Shooting with a truncated series for a quadratic-plus-quartic potential in three dimensions

(a) A particle in three dimensions has H = −∇² + V with V = 2r⁴ + r²/4 (ħ²/2m = 1). E₀ is its lowest energy. Enclose E₀ with a few terms of a Taylor series.
(b) As in (a), with V = 2r⁴ + 4r².
(c) As in (a), with V = 2r⁴ + 9r².

(a) The ground state has no node, so work among radial states. Here ∇²ψ = ψ″ + 2ψ′/r, with weight r².

Solve (H − E)Pφ = 0 by a series P = Σcₙrⁿ with c₀ = 1, and cut it off, leaving (H − E)Pφ = Rφ. If P > 0 and R ≥ 0, Barta's inequality gives E₀ ≥ E. If R ≤ 0 up to a first zero of P, then Pφ cut off there is a trial state, and E₀ ≤ E.

With E = 9/2 and φ = e^(−3r²/4), n(n + 1)cₙ = (3n − 6)cₙ₋₂ − 2cₙ₋₄ + 2cₙ₋₆. So c₂ = 0/6 = 0, c₄ = (−2)/20 = −1/10 and c₆ = (−6/5 + 2)/42 = 2/105. Stopping there,
  P = 2r⁶/105 − r⁴/10 + 1 = (r² − 4)²(2r²/105 + 11/210) + 4r²/35 + 17/105 > 0
  R = 4r¹⁰/105 − 5r⁸/21 + 19r⁶/35 = (4/105)r⁶(r² − 25/8)² + 41r⁶/240 ≥ 0
so E₀ ≥ 9/2 = 4.5.

With E = 26/5 and φ = e^(−r²), n(n + 1)cₙ = (4n − 36/5)cₙ₋₂ − (15/4)cₙ₋₄ + 2cₙ₋₆. So c₂ = (4/5)/6 = 2/15 and c₄ = (88/75 − 15/4)/20 = −773/6000. Stopping there,
  P(2) = 1 + 8/15 − 773/375 < 0
  −R = 773r⁸/3000 − 3599r⁶/4800 + 1661r⁴/2500 = (773/3000)r⁴(r² − 3/2)² + 557r⁶/24000 + 1693r⁴/20000 ≥ 0 up to r = 2
so E₀ ≤ 26/5 = 5.2.

So 4.50 ≤ E₀ ≤ 5.20, a gap of 14% of the zero-point energy. Numerically (uncertified) E₀ ≈ 4.964. On the same scale the lower bound misses it by 9.3%, and the upper by 4.8%.

(b) With E = 7 and φ = e^(−7r²/4), n(n + 1)cₙ = (7n − 21/2)cₙ₋₂ − (33/4)cₙ₋₄ + 2cₙ₋₆. So c₂ = (7/2)/6 = 7/12 and c₄ = (245/24 − 33/4)/20 = 47/480. Stopping there,
  P = 47r⁴/480 + 7r²/12 + 1 > 0
  R = 47r⁸/240 + 689r⁶/1920 + 87r⁴/320 ≥ 0
so E₀ ≥ 7.

With E = 37/5 and φ = e^(−3r²/2), n(n + 1)cₙ = (6n − 52/5)cₙ₋₂ − 5cₙ₋₄ + 2cₙ₋₆. So c₂ = (8/5)/6 = 4/15, c₄ = (272/75 − 5)/20 = −103/1500 and c₆ = (−3296/1875 − 4/3 + 2)/42 = −341/13125. Stopping there,
  P(2) = 1 + 16/15 − 412/375 − 21824/13125 < 0
  −R = 682r¹⁰/13125 + 13r⁸/1750 + 8769r⁶/87500 ≥ 0 up to r = 2
so E₀ ≤ 37/5 = 7.4.

So 7.00 ≤ E₀ ≤ 7.40, a gap of 5.5% of the zero-point energy. Numerically (uncertified) E₀ ≈ 7.279. On the same scale the lower bound misses it by 3.8%, and the upper by 1.7%.

(c) With E = 19/2 and φ = e^(−2r²), n(n + 1)cₙ = (8n − 27/2)cₙ₋₂ − 7cₙ₋₄ + 2cₙ₋₆. So c₂ = (5/2)/6 = 5/12 and c₄ = (185/24 − 7)/20 = 17/480. Stopping there,
  P = 17r⁴/480 + 5r²/12 + 1 > 0
  R = 17r⁸/240 + 281r⁶/480 + 293r⁴/960 ≥ 0
so E₀ ≥ 19/2 = 9.5.

With E = 39/4 and φ = e^(−7r²/4), n(n + 1)cₙ = (7n − 53/4)cₙ₋₂ − (13/4)cₙ₋₄ + 2cₙ₋₆. So c₂ = (3/4)/6 = 1/8 and c₄ = (59/32 − 13/4)/20 = −9/128. Stopping there,
  P(3) = 1 + 9/8 − 729/128 < 0
  −R = 9r⁸/64 − 245r⁶/512 + 219r⁴/512 = (9/64)r⁴(r² − 245/144)² + 3047r⁴/147456 ≥ 0 up to r = 3
so E₀ ≤ 39/4 = 9.75.

So 9.500 ≤ E₀ ≤ 9.750, a gap of 2.6% of the zero-point energy. Numerically (uncertified) E₀ ≈ 9.7113. On the same scale the lower bound misses it by 2.2%, and the upper by 0.40%.